A sum of squares for six Majorana fermions with five couplings

The γᵢ are Hermitian, with γᵢγⱼ + γⱼγᵢ = 2δᵢⱼ, and act on 8 states, of both fermion parities. A string is a Hermitian product such as iγ₁γ₂, and squares to 1. Enclose the lowest eigenvalue E₀ of
  (a) H = −iγ₁γ₅ + iγ₁γ₆ − 2iγ₄γ₅ + 2γ₂γ₃γ₄γ₅ + γ₂γ₄γ₅γ₆
  (b) H = iγ₁γ₅ + 2iγ₁γ₆ + 2iγ₄γ₅ + 2γ₂γ₃γ₄γ₅ + 2γ₂γ₄γ₅γ₆
  (c) H = 2iγ₁γ₅ − iγ₁γ₆ − 2iγ₄γ₅ + γ₂γ₃γ₄γ₅ + γ₂γ₄γ₅γ₆

Bounds are rounded outwards (lower ones down, upper ones up). Unless stated otherwise, percentages come from the rounded numbers as printed.

(a) Giving each term its own lowest eigenvalue, E₀ ≥ −7. The aim is to write the energy as a constant plus squares A†A, whose means cannot be negative. Take
  A₁ = 1 − 5iγ₁γ₅ + 2γ₁γ₄ − γ₅γ₆ + 2iγ₁γ₂γ₃γ₄ − iγ₁γ₂γ₄γ₆
    A₁†A₁ = 36 − 10iγ₁γ₅ − 20iγ₄γ₅ + 10iγ₁γ₆ + 20γ₂γ₃γ₄γ₅ + 10γ₂γ₄γ₅γ₆ + 4γ₁γ₄γ₅γ₆ + 8iγ₂γ₃ + 4iγ₂γ₆ + 4iγ₁γ₂γ₃γ₄γ₅γ₆
  A₂ = 2 − 2iγ₂γ₃ − iγ₂γ₆
    A₂² = 9 − 8iγ₂γ₃ − 4iγ₂γ₆
Let W = A₁†A₁ + A₂², and compare it with the energy term by term:
operator | coefficient in W | in 10H
iγ₁γ₅ | −10 | −10
iγ₁γ₆ | 10 | 10
iγ₄γ₅ | −20 | −20
γ₂γ₃γ₄γ₅ | 20 | 20
γ₂γ₄γ₅γ₆ | 10 | 10
γ₁γ₄γ₅γ₆ | 4 | 0
iγ₂γ₃ | 8 − 8 = 0 | 0
iγ₂γ₆ | 4 − 4 = 0 | 0
iγ₁γ₂γ₃γ₄γ₅γ₆ | 4 | 0
1 | 36 + 9 = 45 | 0
So 10H = W − 45 − 4γ₁γ₄γ₅γ₆ − 4iγ₁γ₂γ₃γ₄γ₅γ₆. As ⟨W⟩ ≥ 0 and no string's mean exceeds 1 in size, E₀ ≥ (−45 − 4 − 4)/10 = −53/10 = −5.3.

For an upper bound, start from the state with iγ₂γ₃ = iγ₄γ₅ = 1, iγ₁γ₆ = −1. With c = cos θ and s = sin θ, U = exp(iθG/2) has U†PU = cP + i·sPG if P anticommutes with G. Apply U in turn for
  G = iγ₃γ₆, c₁ = 24/25, s₁ = 7/25
  G = iγ₁γ₄, c₂ = 40/41, s₂ = −9/41
Only products of the fixed strings have nonzero means in the starting state, so ⟨iγ₁γ₅⟩ = −s₂ = 9/41, ⟨iγ₁γ₆⟩ = ⟨γ₂γ₃γ₄γ₅⟩ = −c₁c₂ = −192/205, ⟨iγ₄γ₅⟩ = c₂ = 40/41, ⟨γ₂γ₄γ₅γ₆⟩ = −s₁c₂ = −56/205. This gives ⟨H⟩ = −9/41 − 192/205 − 2·(40/41) + 2·(−192/205) − 56/205 = −1077/205 ≤ −5.2536.

Hence −5.3 ≤ E₀ ≤ −5.2536, a gap of 0.88% of the trial energy's depth below the spectrum's mean (at 0). Numerically (uncertified) E₀ ≈ −5.2582, so the lower bound has 90% of the slack. Of the unrounded lower bound's slack in the ground state, in shares rounded to add up, the squares in turn hold 16%, 35%, and the leftover terms 49%.

(b) Term by term, E₀ ≥ −9. Take
  A₁ = 8 + 9iγ₄γ₅ − 2γ₁γ₄
    A₁†A₁ = 149 + 144iγ₄γ₅ + 36iγ₁γ₅
  A₂ = 9 + iγ₁γ₅ + 4iγ₁γ₆ + 4γ₂γ₃γ₄γ₅ + 4γ₂γ₄γ₅γ₆
    A₂² = 130 + 18iγ₁γ₅ + 72iγ₁γ₆ + 72γ₂γ₃γ₄γ₅ + 72γ₂γ₄γ₅γ₆ + 32iγ₁γ₂γ₃γ₄γ₅γ₆
Let W = A₁†A₁ + 2A₂²:
operator | in W | in 72H
iγ₁γ₅ | 36 + 2·18 = 72 | 72
iγ₁γ₆ | 2·72 = 144 | 144
iγ₄γ₅ | 144 | 144
γ₂γ₃γ₄γ₅ | 2·72 = 144 | 144
γ₂γ₄γ₅γ₆ | 2·72 = 144 | 144
iγ₁γ₂γ₃γ₄γ₅γ₆ | 2·32 = 64 | 0
1 | 149 + 2·130 = 409 | 0
So 72H = W − 409 − 64iγ₁γ₂γ₃γ₄γ₅γ₆. Thus E₀ ≥ (−409 − 64)/72 = −473/72 ≥ −6.5695.

For an upper bound, start from the state with iγ₂γ₃ = iγ₄γ₅ = iγ₁γ₆ = −1. Apply U in turn for
  G = iγ₃γ₆, c₁ = 15/17, s₁ = 8/17
  G = iγ₁γ₄, c₂ = 40/41, s₂ = −9/41
Then ⟨iγ₁γ₅⟩ = s₂ = −9/41, ⟨iγ₁γ₆⟩ = ⟨γ₂γ₃γ₄γ₅⟩ = −c₁c₂ = −600/697, ⟨iγ₄γ₅⟩ = −c₂ = −40/41, ⟨γ₂γ₄γ₅γ₆⟩ = −s₁c₂ = −320/697. This gives ⟨H⟩ = −9/41 + 2·(−600/697) + 2·(−40/41) + 2·(−600/697) + 2·(−320/697) = −4553/697 ≤ −6.5322.

Hence −6.5695 ≤ E₀ ≤ −6.5322, a gap of 0.57% of the trial energy's depth below the spectrum's mean (at 0). Numerically E₀ ≈ −6.5489, so the lower bound has 55% of the slack. The squares hold 81%, 19%, and the leftover terms 0%.

(c) Term by term, E₀ ≥ −7. Take
  A₁ = 2γ₂γ₄γ₅γ₆ + 2iγ₂γ₆ − iγ₁γ₂γ₄γ₆
    A₁†A₁ = 9 − 8iγ₄γ₅ + 4iγ₁γ₅
  A₂ = 2 + 5γ₂γ₄γ₅γ₆ − 2γ₃γ₆ − 2iγ₁γ₂γ₄γ₅ − 2iγ₁γ₂γ₄γ₆
    A₂†A₂ = 41 + 20γ₂γ₄γ₅γ₆ + 20γ₂γ₃γ₄γ₅ − 20iγ₁γ₆ + 20iγ₁γ₅ − 8iγ₁γ₂γ₃γ₄γ₅γ₆
Let W = 5A₁†A₁ + A₂†A₂:
operator | in W | in 20H
iγ₁γ₅ | 5·4 + 20 = 40 | 40
iγ₁γ₆ | −20 | −20
iγ₄γ₅ | 5·(−8) = −40 | −40
γ₂γ₃γ₄γ₅ | 20 | 20
γ₂γ₄γ₅γ₆ | 20 | 20
iγ₁γ₂γ₃γ₄γ₅γ₆ | −8 | 0
1 | 5·9 + 41 = 86 | 0
So 20H = W − 86 + 8iγ₁γ₂γ₃γ₄γ₅γ₆. Thus E₀ ≥ (−86 − 8)/20 = −47/10 = −4.7.

For an upper bound, start from the state with iγ₂γ₃ = iγ₄γ₅ = iγ₁γ₆ = 1. Apply U in turn for
  G = iγ₁γ₄, c₁ = 15/17, s₁ = 8/17
  G = iγ₃γ₆, c₂ = 15/17, s₂ = 8/17
Then ⟨iγ₁γ₅⟩ = −s₁ = −8/17, ⟨iγ₁γ₆⟩ = c₁c₂ = 225/289, ⟨iγ₄γ₅⟩ = c₁ = 15/17, ⟨γ₂γ₃γ₄γ₅⟩ = −c₁c₂ = −225/289, ⟨γ₂γ₄γ₅γ₆⟩ = −c₁s₂ = −120/289. This gives ⟨H⟩ = 2·(−8/17) − 225/289 − 2·(15/17) − 225/289 − 120/289 = −1352/289 ≤ −4.6782.

Hence −4.7 ≤ E₀ ≤ −4.6782, a gap of 0.47% of the trial energy's depth below the spectrum's mean (at 0). Numerically E₀ ≈ −4.6845, so the lower bound has 71% of the slack. The squares hold 93%, 7%, and the leftover terms 0%.